Dicke model of 50 + 50 + 50 qubits

Qubits with Pauli matrices X, Y, Z form groups of N = 50, 50 and 50, and Σₛ sums over group s. They couple to an untruncated mode through q = a + a† and yₛ = ΣₛXᵢ/√Nₛ. In units of a's quantum,
H = a†a + 0.125Σ₁Zᵢ + 0.25Σ₂Zᵢ + Σ₃Zᵢ + 0.2qy₁ + 0.3qy₂ + 0.3qy₃.
Enclose the ground energy E over all spin sectors, and ⟨q²⟩.

Bounds are rounded outwards (lower ones down, upper ones up), and product states' energies are rounded up. Gaps come from the printed numbers.

With |A|² = A†A, a†a = |a − a†|²/4 + q²/4 − 1/2, so the commuting coordinates x = (q, y₁, y₂, y₃) have the potential xᵀKx/4, with K = [1, 0.4, 0.6, 0.6; 0.4, 0, 0, 0; 0.6, 0, 0, 0; 0.6, 0, 0, 0]. The qubits' splittings are Δ = 0.25, 0.5, 2. If each group were an oscillator (Holstein–Primakoff), the squared frequencies would be the eigenvalues of diag(1, 0.25, 0.5, 2)(K + diag(0, 0.25, 0.5, 2)), so z⁴ − 5.3125z³ + 4.638125z² − 0.201875z − 0.03375 = 0 and z ≈ −0.0645, 0.120, 1.03, 4.23. A negative root means that ⟨X⟩ = 0 is unstable at large N, so there is no estimate. A product state with ⟨X⟩ = 0.835, 0.752, 0.274, and each mode in its best Gaussian state, gives E ≤ −71.0368. Ritz's method on 4459 permutation-symmetric states about it gives E ≤ −71.1058, a gain of C ≈ 0.0690.

From below, subtract |A|²/4 for one operator A on each mode and each qubit, as if the ground state were a Gaussian in x.
For a: A = (a − a†) + 0.929q + 0.497y₁ + 0.543y₂ + 0.214y₃. Its commutator leaves (0.929 − 1)/2 = −0.0355.
For a qubit of group 1: A = −icY + 0.675(X − y₁/√50) + (0.105q + 0.295y₁ − 0.186y₂ − 0.012y₃)/√50. Its own X has the weight 0.675 + (0.295 − 0.675)/50 = 0.6674, so c = 0.25/0.6674 ≈ 0.37459 makes the commutator supply 0.125Z. In the sum over the group, Σ(X − y/√N)² = N − y² and its cross terms cancel, so the group costs 50(c² + 0.675²)/4 ≤ 7.4493.
For a qubit of group 2: A = −icY + 0.872(X − y₂/√50) + (0.208q − 0.339y₁ + 0.651y₂ − 0.021y₃)/√50. Its own X has the weight 0.872 + (0.651 − 0.872)/50 = 0.86758, so c = 0.5/0.86758 ≈ 0.576316, and the cost is 50(c² + 0.872²)/4 ≤ 13.6566.
For a qubit of group 3: A = −icY + 1.443(X − y₃/√50) + (0.285q − 0.077y₁ − 0.073y₂ + 1.426y₃)/√50. Its own X has the weight 1.443 + (1.426 − 1.443)/50 = 1.44266, so c = 2/1.44266 ≈ 1.38633, and the cost is 50(c² + 1.443²)/4 ≤ 50.052.
Let W's rows be the linear forms in x that end each A. What is left of K is
K + diag(0, 0.675², 0.872², 1.443²) − WᵀW = [0.001445, −0.000231, 0.00048, 0.000412; −0.000231, 0.000741, 0.000067, −0.000135; 0.00048, 0.000067, 0.001809, −0.000665; 0.000412, −0.000135, −0.000665, 0.002392].
That is positive semidefinite, with the nonzero pivots 0.0014, 7.0e-4, 0.0016, 0.0019, so E ≥ −0.0355 − 7.4493 − 13.6566 − 50.052 = −71.1934.

With more digits, and with parts of W left out:
restriction | lower bound | gap/C | time
no x in the mode's A (adiabatic) | −71.537 | 6.2 | 10 ms
W diagonal | −72.630 | 22 | 10 ms
no q in the qubits' A | −71.238 | 1.9 | 10 ms
no y in the mode's A | −71.532 | 6.2 | 10 ms
no restriction | −71.1645 | 0.85 | 10 ms

Re-optimized squares give H + 0.01q² ≥ −70.74 and H − 0.01q² ≥ −71.6577. Subtracting E ≤ −71.1058 and dividing shows 36.58 ≤ ⟨q²⟩ ≤ 55.19 in the ground state, where a's vacuum has 1.

With one thing changed, and C taken afresh in each row:
change | product state's ⟨X⟩ | its energy | oscillator estimate | E | gap/C
mode–qubit couplings × 0.25 | 0, 0, 0 | −68.7500000 | −68.7578363 | [−68.7578355, −68.7578346] | 1.1e-4
× 0.5 | 0, 0, 0 | −68.7500000 | −68.7845340 | [−68.7844985, −68.7844885] | 2.9e-4
× 0.75 | 0, 0, 0 | −68.75000 | −68.85317 | [−68.85216, −68.85170] | 0.0045
× 1.5 | 0.98, 0.966, 0.682 | −94.666 | unstable | [−94.757, −94.704] | 1.4
× 2 | 0.995, 0.991, 0.877 | −141.659 | unstable | [−141.731, −141.678] | 2.8
each N × 4 | 0.835, 0.752, 0.274 | −284.147 | unstable | [−284.275, −284.215] | 0.88
each N × 20 | 0.835, 0.752, 0.274 | −1420.736 | unstable | [−1420.864, −1420.805] | 0.86